Bottom of the lowest band, from local energies, in a body-centred tetragonal lattice with space group I422

A particle in the infinite continuum has H = −∇² + V, where

V = −0.8 C₁ + C₂
C₁ = cos x cos z + cos y cos z
C₂ = sin 2x sin y sin z − sin x sin 2y sin z

The coordinates are the phases bᵢ·r of the conventional cell's reciprocal basis, so ∇² = ∂x² + ∂y² + 0.75∂z², with energies in units of ħ²b₁²/2m. Reciprocal vectors G = (h, j, l) have integer entries with h + j + l even, and |G|² = h² + j² + 0.75l². Bound the least energy E₀, which is measured from V's mean.

Bounds are rounded outwards (lower ones down, upper ones up). Percentages come from the printed numbers.

Term by term V ≥ −(0.8×2 + 1×2) = −3.6, and subdividing the cell proves V ≥ v = −1.61. To improve on E₀ ≥ −1.61, write H = (∇ + ∇S)†·(∇ + ∇S) + ε, with S real and periodic. Here ε = V + ∇²S − |∇S|² is the local energy of exp(−S). The first term is nonnegative and annihilates exp(−S), so min ε ≤ E₀ ≤ max ε (Barta).

Build S from C₁ and C₂. Each symmetrized wave C below has −∇²C = tC, so its coefficient in ∇Cᵢ·∇Cⱼ is that in CᵢCⱼ times (tᵢ + tⱼ − t)/2.

wave | t | size at most
C₁ | 1.75 | 2
C₂ | 5.75 | 2
C₃ = cos x cos y | 2 | 1
C₄ = cos 2z | 3 | 1
C₅ = cos 2x + cos 2y | 4 | 2
C₆ = cos x cos y cos 2z | 5 | 1
C₇ = cos 2x cos 2z + cos 2y cos 2z | 7 | 2
C₈ = cos 3x cos y + cos x cos 3y | 10 | 2
C₉ = cos 3x cos y cos 2z + cos x cos 3y cos 2z | 13 | 2
C₁₀ = sin 3x sin y sin 2z − sin x sin 3y sin 2z | 13 | 2
C₁₁ = cos 4x + cos 4y | 16 | 2
C₁₂ = cos 3x cos 3y | 18 | 1
C₁₃ = cos 4x cos 2z + cos 4y cos 2z | 19 | 2
C₁₄ = cos 4x cos 2y + cos 2x cos 4y | 20 | 2
C₁₅ = cos 3x cos 3y cos 2z | 21 | 1
C₁₆ = cos 4x cos 2y cos 2z + cos 2x cos 4y cos 2z | 23 | 2

C₁² = 1/2 + C₃ + (1/2) C₄ + (1/4) C₅ + C₆ + (1/4) C₇, so |∇C₁|² = 7/8 + (3/4) C₃ + (1/8) C₄ − (1/16) C₅ − (3/4) C₆ − (7/16) C₇
C₁C₂ = (1/4) C₁₀, so ∇C₁·∇C₂ = −(11/16) C₁₀
C₂² = 1/4 − (1/4) C₃ − (1/4) C₄ − (1/8) C₅ + (1/4) C₆ + (1/8) C₇ + (1/4) C₈ − (1/4) C₉ − (1/8) C₁₁ − (1/4) C₁₂ + (1/8) C₁₃ + (1/8) C₁₄ + (1/4) C₁₅ − (1/8) C₁₆, so |∇C₂|² = 23/16 − (19/16) C₃ − (17/16) C₄ − (15/32) C₅ + (13/16) C₆ + (9/32) C₇ + (3/16) C₈ + (3/16) C₉ + (9/32) C₁₁ + (13/16) C₁₂ − (15/32) C₁₃ − (17/32) C₁₄ − (19/16) C₁₅ + (23/32) C₁₆

For S = s₁C₁ + s₂C₂, ε has mean −0.875 s₁² − 1.4375 s₂², and its terms include C₁ times −0.8 − 1.75 s₁ and C₂ times 1 − 5.75 s₂.

The coefficients −16/35 and 4/23 would make ∇²S cancel V. Tuned for a term-by-term estimate, S = −0.45 C₁ + 0.17 C₂ gives
ε = −0.21873125 − 0.0125 C₁ + 0.0225 C₂ − 0.11755625 C₃ + 0.00539375 C₄ + 0.026203125 C₅ + 0.12839375 C₆ + 0.080465625 C₇ − 0.00541875 C₈ − 0.00541875 C₉ − 0.1051875 C₁₀ − 0.008128125 C₁₁ − 0.02348125 C₁₂ + 0.013546875 C₁₃ + 0.015353125 C₁₄ + 0.03431875 C₁₅ − 0.020771875 C₁₆.
The waves add up to at most 0.9402 in size, so E₀ ≥ −1.159.

Tuned for the true minimum, S = −0.36 C₁ + 0.16 C₂ gives
ε = −0.1502 − 0.17 C₁ + 0.08 C₂ − 0.0668 C₃ + 0.011 C₄ + 0.0201 C₅ + 0.0764 C₆ + 0.0495 C₇ − 0.0048 C₈ − 0.0048 C₉ − 0.0792 C₁₀ − 0.0072 C₁₁ − 0.0208 C₁₂ + 0.012 C₁₃ + 0.0136 C₁₄ + 0.0304 C₁₅ − 0.0184 C₁₆.
Subdivision proves −0.464 ≤ ε ≤ 0.35 everywhere.

Since min ε is concave in S, it can be maximized numerically, and then proved by subdivision. The listed waves join S in order of their terms' sizes in the last ε above. The shortfall is measured from the upper end of −0.2235 ≤ E₀ ≤ −0.2234, which Ritz's method and a Schur complement give in 524 fully symmetric functions (the ground state is positive, so it has that symmetry).

waves in S | rounded coefficients of C₁, C₂ | E₀ ≥ | relative shortfall | time
C₁ and C₂ | −0.36, 0.15 | −0.464 | 108% | 53 ms
+ C₇, C₁₀ | −0.40, 0.16 | −0.360 | 61% | 0.2 s
+ C₃, C₅, C₆ | −0.41, 0.16 | −0.286 | 28% | 0.5 s
+ C₁₂, C₁₃, C₁₄, C₁₅, C₁₆ | −0.43, 0.16 | −0.266 | 19% | 0.6 s
+ C₄, C₈, C₉, C₁₁ | −0.44, 0.16 | −0.256 | 15% | 0.6 s
+ 16 more from the previous row's ε | −0.44, 0.17 | −0.238 | 6.5% | 0.99 s

The dual of the first row minimizes the energy over densities subject only to the uncertainty relation ⟨−∇²⟩ ≥ (49/64) ⟨C₁⟩²/⟨7/8 + (3/4) C₃ + (1/8) C₄ − (1/16) C₅ − (3/4) C₆ − (7/16) C₇⟩ and those for other mixtures of C₁ and C₂. These means are uncertified:

mean of | relaxed density | ground state
C₁ | 0.95 | 0.46
C₂ | 0 | −0.068
−∇² | 0.29 | 0.22

Second-order perturbation theory gives −0.8²×(1/2)/1.75 − 1²×(1/4)/5.75 ≈ −0.2263, which is provably too low, by about 1.3% of |E₀|.